A Jastrow factor for the transverse-field Ising model on a graph of five sites and six bonds

Each site has a spin ½ with Pauli matrices X, Y, Z, and a string is a product of these. Enclose the lowest eigenvalue E₀ of
  (a) H = −Z₁Z₂ − Z₁Z₃ − Z₂Z₃ − 2Z₂Z₄ − 2Z₃Z₄ − Z₄Z₅ − X₁ − X₂ − X₃ − 2X₄ − 2X₅
  (b) H = −Z₁Z₂ − Z₁Z₃ − Z₂Z₃ − 3Z₂Z₄ − 3Z₃Z₄ + Z₄Z₅ − 4X₁ − 5X₂ − 5X₃ − 5X₄ − X₅

Bounds are rounded outwards (lower ones down, upper ones up). Percentages come from the rounded numbers as printed.

(a) Call a bond broken if its ZZ term is positive, and let ψ be the product of a factor x for each broken bond. No off-diagonal element of H is positive, so the least value of Hψ/ψ is a lower bound (Barta). Flipping a spin multiplies ψ by x for each of its bonds that breaks, and by 1/x for each that heals. Divide the size of each ZZ coupling into shares for its first and second site. Then Hψ/ψ is a sum over sites of a field term, the coefficient of X times those factors, and a bond term, the shares of the broken bonds minus those of the others. Each site can be minimized separately. Take
bond | x | shares of its two sites
1–2 | 3/5 | 1/2, 1/2
1–3 | 3/5 | 3/4, 1/4
2–3 | 4/5 | 1/2, 1/2
2–4 | 2/3 | 3/4, 5/4
3–4 | 2/3 | 3/4, 5/4
4–5 | 3/4 | 1/4, 3/4
Each line names a site's bonds, and gives its field term plus its bond term for every pattern, in binary order with 1 for broken (00, 01, 10, 11 for two bonds):
  site 1 (1–2, 1–3), x = (3/5, 3/5), shares (1/2, 3/4): −9/25 − 5/4, −1 + 1/4, −1 − 1/4, −25/9 + 5/4; least −161/100
  site 2 (1–2, 2–3, 2–4), x = (3/5, 4/5, 2/3), shares (1/2, 1/2, 3/4): −8/25 − 7/4, −18/25 − 1/4, −1/2 − 3/4, −9/8 + 3/4, −8/9 − 3/4, −2 + 3/4, −25/18 + 1/4, −25/8 + 7/4; least −207/100
  site 3 (1–3, 2–3, 3–4), x = (3/5, 4/5, 2/3), shares (1/4, 1/2, 3/4): −8/25 − 3/2, −18/25, −1/2 − 1/2, −9/8 + 1, −8/9 − 1, −2 + 1/2, −25/18, −25/8 + 3/2; least −17/9
  site 4 (2–4, 3–4, 4–5), x = (2/3, 2/3, 3/4), shares (5/4, 5/4, 1/4): −2/3 − 11/4, −32/27 − 9/4, −3/2 − 1/4, −8/3 + 1/4, −3/2 − 1/4, −8/3 + 1/4, −27/8 + 9/4, −6 + 11/4; least −371/108
  site 5 (4–5), x = (3/4), shares (3/4): −3/2 − 3/4, −8/3 + 3/4; least −9/4
So E₀ ≥ −161/100 − 207/100 − 17/9 − 371/108 − 9/4 ≥ −11.2541.

For an upper bound, take these blocks side by side (unnormalized, with Z = 1 on ↑):
  4|↑⟩ + |↓⟩ on site 1, with ⟨X₁⟩ = 8/17, ⟨Z₁⟩ = 15/17
  7|↑⟩ + |↓⟩ on site 2, with ⟨X₂⟩ = 7/25, ⟨Z₂⟩ = 24/25
  7|↑⟩ + |↓⟩ on site 3, with ⟨X₃⟩ = 7/25, ⟨Z₃⟩ = 24/25
  4|↑⟩ + |↓⟩ on site 4, with ⟨X₄⟩ = 8/17, ⟨Z₄⟩ = 15/17
  3|↑⟩ + 2|↓⟩ on site 5, with ⟨X₅⟩ = 12/13, ⟨Z₅⟩ = 5/13
A term's mean is the product of its parts' means in the blocks. This gives ⟨H⟩ = −(15/17)·(24/25) − (15/17)·(24/25) − (24/25)·(24/25) − 2·(24/25)·(15/17) − 2·(24/25)·(15/17) − (15/17)·(5/13) − 8/17 − 7/25 − 7/25 − 2·(8/17) − 2·(12/13) ≤ −10.1612.

Hence −11.2541 ≤ E₀ ≤ −10.1612, a gap of 11% of the trial energy's depth below the spectrum's mean (at 0). Numerically (uncertified) E₀ ≈ −10.2848, so the lower bound has 89% of the slack.

(b) Take
bond | x | shares of its two sites
1–2 | 7/8 | 1/2, 1/2
1–3 | 7/8 | 1/2, 1/2
2–3 | 7/8 | 1/2, 1/2
2–4 | 3/4 | 7/4, 5/4
3–4 | 3/4 | 7/4, 5/4
4–5 | 7/8 | 1, 0
The site terms are
  site 1 (1–2, 1–3), x = (7/8, 7/8), shares (1/2, 1/2): −49/16 − 1, −4, −4, −256/49 + 1; least −207/49
  sites 2 (1–2, 2–3, 2–4) and 3 (1–3, 2–3, 3–4), x = (7/8, 7/8, 3/4), shares (1/2, 1/2, 7/4): −735/256 − 11/4, −245/48 + 3/4, −15/4 − 7/4, −20/3 + 7/4, −15/4 − 7/4, −20/3 + 7/4, −240/49 − 3/4, −1280/147 + 11/4; least −3503/588
  site 4 (2–4, 3–4, 4–5), x = (3/4, 3/4, 7/8), shares (5/4, 5/4, 1): −315/128 − 7/2, −45/14 − 3/2, −35/8 − 1, −40/7 + 1, −35/8 − 1, −40/7 + 1, −70/9 + 3/2, −640/63 + 7/2; least −839/126
  site 5 (4–5), x = (7/8), shares (0): −7/8, −8/7; least −8/7
So E₀ ≥ −207/49 − 3503/588 − 3503/588 − 839/126 − 8/7 ≥ −23.9411.

For an upper bound, take these blocks side by side:
  |↑⟩ + |↓⟩ on site 1, with ⟨X₁⟩ = 1, ⟨Z₁⟩ = 0
  6|↑↑↑⟩ + 3|↑↑↓⟩ + 4|↑↓↑⟩ + 4|↑↓↓⟩ + 4|↓↑↑⟩ + 4|↓↑↓⟩ + 3|↓↓↑⟩ + 6|↓↓↓⟩ on sites 2, 3 and 4, with ⟨X₂⟩ = ⟨X₃⟩ = 72/77, ⟨Z₂⟩ = ⟨Z₃⟩ = ⟨Z₄⟩ = 0, ⟨X₄⟩ = 68/77, ⟨Z₂Z₃⟩ = 13/77, ⟨Z₂Z₄⟩ = ⟨Z₃Z₄⟩ = 27/77
  |↑⟩ + |↓⟩ on site 5, with ⟨X₅⟩ = 1, ⟨Z₅⟩ = 0
This gives ⟨H⟩ = −13/77 − 3·(27/77) − 3·(27/77) − 4 − 5·(72/77) − 5·(72/77) − 5·(68/77) − 1 = −1620/77 ≤ −21.0389.

Hence −23.9411 ≤ E₀ ≤ −21.0389, a gap of 14% of the trial energy's depth below the spectrum's mean (at 0). Numerically E₀ ≈ −21.3433, so the lower bound has 90% of the slack.